A Delsarte–Yudin test of 6 mutually unbiased bases in dimension 5 as a ground state of exp(−2r)/r on ℂP⁴

N = 30 pure states of a system with 5 levels act as classical particles. Unit vectors x and y have the distance r = √(1 − |⟨x,y⟩|²). The energy E sums exp(−2r)/r over all 435 pairs, and E₀ is its minimum. The candidate is all 6 mutually unbiased bases that are known to exist here.

Bounds are rounded outwards (lower ones down, upper ones up).

A vector is orthogonal to the 4 others of its basis, and has squared overlap 1/5 with the 25 in other bases.

Write exp(−2r)/r as f(t), with t = |⟨x,y⟩|². The zonal polynomials of ℂP⁴ are P₁ = (5t − 1)/4, P₂ = (21t² − 12t + 1)/10, P₃ = (84t³ − 84t² + 21t − 1)/20, … Decimals are calculated from unrounded values, and then rounded.
t | partners n | f | P₁ | P₂ | P₃
0 | 4 | 0.13533528 | −1/4 | 1/10 | −1/20
1/5 | 25 | 0.18688112 | 0 | −7/125 | 16/625
So E/N = ½ Σ n f = 2.606685. The candidate's structure factors S_k = 1 + Σ n P_k are S₁ = 0, S₂ = 0, S₃ = 36/25, so it's a 2-design. Any configuration's S_k are sums of squares, and for h = Σ c_k P_k,
2E/N = 30c₀ − h(1) + Σ n (f − h) + Σ_(k≥1) c_k S_k.
A bound needs h ≤ f and c₁, c₂, … ≥ 0.

Equality needs h to touch f at each of the candidate's values of t, tangentially except at 0. That takes degree 2, which the design's strength covers. The divided differences of f at 0, 1/5, 1/5 are
order 0: 0.13533528, 0.18688112, 0.18688112
order 1: 0.25772917, 0.32574014
order 2: 0.34005486
Newton's products expand as
t = 1/5 + (4/5) P₁
t(t − 1/5) = 2/75 + (52/175) P₁ + (10/21) P₂
So h = 0.19594925 + 0.30722821 P₁ + 0.16193089 P₂. The slack f − h = t(t − 1/5)² f⁽³⁾(ξ)/6 is nonnegative, like every derivative of f.

Hence E₀/N ≥ (30c₀ − h(1))/2 ≈ (30 × 0.19594925 − 0.665108)/2. Both slack sums vanish exactly on the candidate, so it is a ground state, and 2.606684 ≤ E₀/N ≤ 2.606685. Newton's products have no negative coefficient on P₁, P₂, …, so the proof works for every f with nonnegative derivatives: the candidate is universally optimal in Cohn and Kumar's sense.

Lower degrees give 2.583 (degree 1, contacts at 0.172).